Rydberg blockade on an elongated pentagonal pyramid, at detuning Δ = 2

Among 11 atoms, the blockaded pairs are the path 1–2–…–5, the path 6–7–…–10, 1–5, 1–6, 1–11, 2–7, 2–11, 3–8, 3–11, 4–9, 4–11, 5–10, 5–11, 6–10. No such pair may be doubly excited. In units of half the Rabi frequency, H = −Σ σˣᵢ − Δk on the allowed configurations, where k counts excited atoms and Δ = 2. Bound the lowest energy E₀.

Bounds, including those on Hψ/ψ, ⟨k⟩ and the cliques' levels, are rounded outwards (lower ones down, upper ones up). Widths come from the printed bounds.

Keeping the blockade only inside the cliques {1,6}, {2,7}, {3,4,11}, {5,10}, {8,9} enlarges the space, which can only lower the energy. Each clique is then a superatom whose drive grows as √size, with lowest level −(2 + √(4 + 4×3))/2 = −3 and −(2 + √(4 + 4×2))/2 > −2.733, so E₀ ≥ −3 − 4×2.733 = −13.932.

Off-diagonal elements are ≤ 0, so E₀ ≥ min Hψ/ψ for any ψ > 0 (Barta). The N(k) configurations with k excitations leave at most F(k) atoms free to be excited. Take ψ = 1.07ᵏ. Then Hψ/ψ (last column) is lowest for an excited set that leaves the most free:
k | N | such a set | its free atoms | F | −k/1.07 − 2k − 1.07F ≥
0 | 1 | {} | {1…11} | 11 | −11.77
1 | 11 | {6} | {2,3,4,5,8,9,11} | 7 | −10.43
2 | 35 | {1,7} | {3,4,9,10} | 4 | −10.15
3 | 35 | {1,3,7} | {9,10} | 2 | −10.95
4 | 10 | {1,3,7,9} | {} | 0 | −11.74
So this ψ gives E₀ ≥ −11.77. From above, ψ = 1.6ᵏ weights the rows by N×2.56ᵏ ≈ 1, 28.2, 229, 587, 429. The unrounded weights give ⟨k⟩ ≥ 3.110, so E₀ ≤ −(2 + 2/1.6)⟨k⟩ ≤ −10.10.

Now let ψ be any function of k. Barta gives E₀ ≥ −10.99 if every ratio r(k) = ψ(k+1)/ψ(k) has F(k)r(k) ≤ 10.99 − 2k − k/r(k−1). Rounding each down:
  r(0) = 10.99/11 → 0.999
  r(1) = (10.99 − 2 − 1/0.999)/7 → 1.141
  r(2) = (10.99 − 4 − 2/1.141)/4 → 1.309
  r(3) = (10.99 − 6 − 3/1.309)/2 → 1.349
and finally 10.99 − 8 − 4/1.349 ≈ 0.025 ≥ 0. This is a tridiagonal eigenproblem with squared off-diagonals (k+1)F(k) = 11, 14, 12, 8. Rayleigh's upper bound replaces F(k) by its mean (k+1)N(k+1)/N(k), giving 11, 2²×35/11 ≈ 12.7, 3²×35/35 ≈ 9.00, 4²×10/35 ≈ 4.57.

Or each excited atom brings its own factor:
atoms | neighbours | factor | true occupation ≈
6…10 | 6: {1,7,10} | 1.13 | 0.32
1…5 | 1: {2,5,6,11} | 1.12 | 0.31
11 | 11: {1…5} | 0.26 | 0.01
Of the 92 configurations, none is worse than the first of these three:
  {6,8,11} excited, none free: −6 − 2/1.13 − 1/0.26 ≥ −11.617
  {2,4,6,8} excited, none free: −8 − 2/1.12 − 2/1.13 ≥ −11.556
  none excited, all free: −5×1.12 − 5×1.13 − 0.26 ≥ −11.510
So E₀ ≥ −11.617, against −11.77 with one factor.

Barta's and Rayleigh's bounds, each optimized separately, with parameters counted after symmetry and widths relative to the 2.42709 that driving provably gains below −8:
  ψ(k), from the two tridiagonal eigenvalues (4 parameters): [−10.9805, −10.1676], 33%
  a factor per excited atom (3 parameters): [−11.5458, −10.2669], 53%
  × a function of k (6 parameters): [−10.9500, −10.2981], 27%
  × a factor per free atom (9 parameters): [−10.5708, −10.4215], 6.2%
  × second-neighbour pair factors (12 parameters): [−10.42749, −10.42709], 0.016%
  eigenvector (all 92 configurations): [−10.42710, −10.42709]

Eigenvectors also give E₀ ≥ −9.656 at Δ = 1.75 and −11.2305 at 2.25. By concavity in Δ, the ground state's ⟨k⟩ lies between 4(10.42709 − 9.656) = 3.08436 and 4(11.2305 − 10.42709) = 3.21364. So a measurement finds one of the 10 maximum independent sets with probability ≥ ⟨k⟩ − 3 ≥ 0.08436 (numerically 0.40).